OH⁸⁺ at a bond length of 0.3, 4pπ state: a lower bound for an excited state, by cutting at its nodes

An electron moves around two fixed nuclei on the z axis: A, of charge 8, at z = −0.15, and B, of charge 1, at z = 0.15. Its distances are a from A and b from B. In atomic units, without the constant Coulomb energy between A and B,
  H = −∇²/2 + V, with V = −8/a − 1/b.
Use the prolate spheroidal coordinates λ = 10(a + b)/3 and μ = 10(a − b)/3, and let p = λ² − μ², so that λ ≥ 1, −1 ≤ μ ≤ 1 and V = 140μ/(3p) − 60λ/p. The eigenfunctions with angular momentum 1 about the axis can be taken to be (x + iy) times a function of λ times a function of μ. E is the energy of the one with two nodes in λ and no nodes in μ, named here by its united-atom limit. Numerically, E ≈ −2.49001 (computed). The task is to prove E ≥ −2.492 without a basis set.

With the factor x + iy taken out, 0.045p(H + 2.492) acts as the sum of
  L = −(λ² − 1)∂²/∂λ² − 4λ∂/∂λ + 0.11214λ² − 2.7λ and
  M = −(1 − μ²)∂²/∂μ² + 4μ∂/∂μ + 2.1μ − 0.11214μ².
Let F be L's eigenvalue with two nodes, and G be M's with no nodes. If −2.492 is replaced by a higher energy, F + G falls, because p > 0, and it vanishes at E. So the claim is that F + G ≥ 0. Numerically F ≈ 0.24575 and G ≈ −0.23916, so the two lower bounds can afford to lose 0.00659 between them.

To bound an eigenvalue with n nodes, cut the range at any n points. Vanishing there is n conditions, so by the min–max principle the eigenvalue is at least the lowest of the pieces' own lowest eigenvalues, for functions that vanish at the cuts. Nothing is lost if the cuts are at the true nodes. By Barta's inequality, a piece's lowest eigenvalue is at least the infimum of w = Lφ/φ, or Mφ/φ, for any smooth φ that is positive inside it. Take φ to be exp(−S) times a factor that vanishes at the cuts, with separate coefficients in S on each piece. Each round works on one variable, and first tries moving its cuts, if any are free to move. If there are none, or that wins back too little of the loss, it adds a term instead. The terms to try are drawn at random from a short list, with some constants sized from the computed mean of λ on its outermost piece. They are judged by the total over the pieces, since moving the cuts can share out a gain. Optimized values are only computed. The losses come from the printed numbers, as does the final percentage, which is rounded up.

A hydrogen-like 4p orbital with this energy has its radial nodes at r ≈ 0.6190 and 1.621. At that distance from the axis in the midplane, λ = √(1 + 400r²/9), so first cut at λ = 4.2 and 10.9. With only λ in S, some piece has no bound (computed), so include ln(λ) too.
On 1 ≤ λ ≤ 4.2, with φ = (4.2 − λ) exp(−αλ − β ln(λ)),
  w = −β(λ² − 1)/λ² + 4β + (4α − 2.7)λ + 0.11214λ² − 2β(λ² − 1)/(λ(4.2 − λ)) − 2α(λ² − 1)/(4.2 − λ) + 4λ/(4.2 − λ) − (β/λ + α)²(λ² − 1).
The best choice is α ≈ 0.476 and β ≈ −0.019, for which inf w ≈ 0.49.
On 4.2 ≤ λ ≤ 10.9, with φ = (10.9 − λ)(λ − 4.2) exp(−αλ − β ln(λ)),
  w = −β(λ² − 1)/λ² + 4β + (4α − 2.7)λ + 0.11214λ² + 2β(15.1 − 2λ)(λ² − 1)/(λ(10.9 − λ)(λ − 4.2)) − (2 + 60.4λ − 10λ²)/((10.9 − λ)(λ − 4.2)) + 2α(15.1 − 2λ)(λ² − 1)/((10.9 − λ)(λ − 4.2)) − (β/λ + α)²(λ² − 1).
The best choice is α ≈ 0.314 and β ≈ 0.175, for which inf w ≈ −0.37.
On λ ≥ 10.9, with φ = (λ − 10.9) exp(−αλ − β ln(λ)),
  w = −β(λ² − 1)/λ² + 4β + (4α − 2.7)λ + 0.11214λ² + 2β(λ² − 1)/(λ(λ − 10.9)) + 2α(λ² − 1)/(λ − 10.9) − 4λ/(λ − 10.9) − (β/λ + α)²(λ² − 1).
The best choice is α ≈ 0.3348 and β ≈ −1.315, for which inf w ≈ −0.60.

μ needs no cut.
On −1 ≤ μ ≤ 1, with φ = exp(−αμ),
  w = −α²(1 − μ²) + (2.1 − 4α)μ − 0.11214μ².
The best choice is α ≈ 0.508, for which inf w ≈ −0.2660.

Round 1. The bounds lose 0.85 on F and 0.027 on G, so work on F. The lowest piece is λ ≥ 10.9. A piece's level rises as it shrinks, so adjust the cuts numerically, towards equal bounds. Rounded, the new cuts are at λ = 4.46 and 11.22, and inf w on the pieces is 0.127, 0.122 and 0.117.

Round 2. The bounds lose 0.13 on F and 0.027 on G, so work on F. An attempt to move the cuts gains little. The piece whose bound is furthest below its own computed level is λ ≥ 11.22, where the best S is about 0.3348λ − 1.37 ln(λ), for which w is 8.10, 0.41, 0.32, 2.97 and 9.25 at λ = 12, 15, 20, 34 and 62. Try another term in S:
  term | inf w on each piece
  λ² | 0.172, 0.124, 0.117
  ln(20 + λ) | 0.171, 0.123, 0.576
  1/(1 + λ) | 0.132, 0.123, 0.598
  1/λ | 0.160, 0.123, 0.604
  1/(20 + λ) | 0.170, 0.123, 0.406
On the unbounded piece, λ² or λ³ would send w to −∞, so neither is ever used there, and the last entry in such a row is just the old bound.
Keep 1/λ, which has the highest total, so that S = αλ + β ln(λ) + γ/λ.

Round 3. The bounds lose 0.12 on F and 0.027 on G, so work on F. The lowest piece is 4.46 ≤ λ ≤ 11.22. A piece's level rises as it shrinks, so adjust the cuts numerically, towards equal bounds. Rounded, the new cuts are at λ = 4.4043 and 11.0729, and inf w on the pieces is 0.2333, 0.2333 and 0.2333.

Round 4. The bounds lose 0.012 on F and 0.027 on G, so work on G. The best S is about 0.507μ, for which w is −0.204, −0.257, −0.257, −0.205 and −0.107 at μ = −0.9, −0.5, 0, 0.4 and 0.8. Try another term in S:
  term | inf w
  μ³ | −0.2588
  1/(2 + μ) | −0.2566
  ln(2 + μ) | −0.2530
  μ⁶ | −0.2657
  μ⁴ | −0.2633
Keep ln(2 + μ), so that S = αμ + β ln(2 + μ).

Round 5. The bounds lose 0.012 on F and 0.014 on G, so work on G. The best S is about 0.537μ − 0.047 ln(2 + μ), for which w is −0.240, −0.243, −0.252, −0.224 and −0.152 at μ = −0.9, −0.5, 0, 0.4 and 0.8. Try another term in S:
  term | inf w
  μ² | −0.24011
  μ⁴ | −0.24413
  1/(2 − μ) | −0.24707
  μ³ | −0.24599
Keep μ², so that S = αμ + β ln(2 + μ) + γμ².

Round 6. The bounds lose 0.012 on F and 0.00095 on G, so work on F. An attempt to move the cuts gains little. The piece whose bound is furthest below its own computed level is λ ≥ 11.0729, where the best S is about 0.326174λ − 0.62 ln(λ) + 10.4/λ, for which w is 0.572, 0.235, 0.237, 0.690 and 7.178 at λ = 12, 14, 20, 34 and 62. Try another term in S:
  term | inf w on each piece
  1/(1 + λ) | 0.2434, 0.2335, 0.2450
  1/(20 + λ) | 0.2447, 0.2335, 0.2461
  ln(1 + λ) | 0.2413, 0.2335, 0.2454
  λ³ | 0.2476, 0.2335, 0.2333
  λ² | 0.2458, 0.2335, 0.2333
Keep 1/(20 + λ), which has the highest total, so that S = αλ + β ln(λ) + γ/λ + δ/(20 + λ).

Round 7. The bounds lose 0.012 on F and 0.00095 on G, so work on F. The lowest piece is 4.4043 ≤ λ ≤ 11.0729. A piece's level rises as it shrinks, so adjust the cuts numerically, towards equal bounds. Rounded, the new cuts are at λ = 4.4056 and 11.0717, and inf w on the pieces is 0.24299, 0.24281 and 0.24310.

The bounds are now about 0.24281 and −0.24011, whose sum is safely positive. So it is enough to prove F ≥ 0.241 and G ≥ −0.241. On each piece, try subsets of the terms, and keep the fewest that leave room for rounding. Round their coefficients one at a time, optimizing the rest again. With these rounded coefficients, each piece's inequality is one for a polynomial on an interval, and is proved by Bernstein subdivision:
  1 ≤ λ ≤ 4.4056: φ = (4.4056 − λ) exp(−S) with S = 0.692λ + 0.08 ln(λ) + 0.04/λ + 140/(20 + λ) gives w ≥ 0.241
  4.4056 ≤ λ ≤ 11.0717: φ = (11.0717 − λ)(λ − 4.4056) exp(−S) with S = 0.33486λ − 0.032 ln(λ) − 0.02/λ gives w ≥ 0.241
  λ ≥ 11.0717: φ = (λ − 11.0717) exp(−S) with S = 0.26497λ + 6.833 ln(λ) + 35/λ + 400/(20 + λ) gives w ≥ 0.241
  −1 ≤ μ ≤ 1: φ = exp(−S) with S = 0.507μ + 0.024 ln(2 + μ) + 0.018μ² gives w ≥ −0.241
Hence F + G ≥ 0, and E ≥ −2.492, which is within 0.080% of the computed E.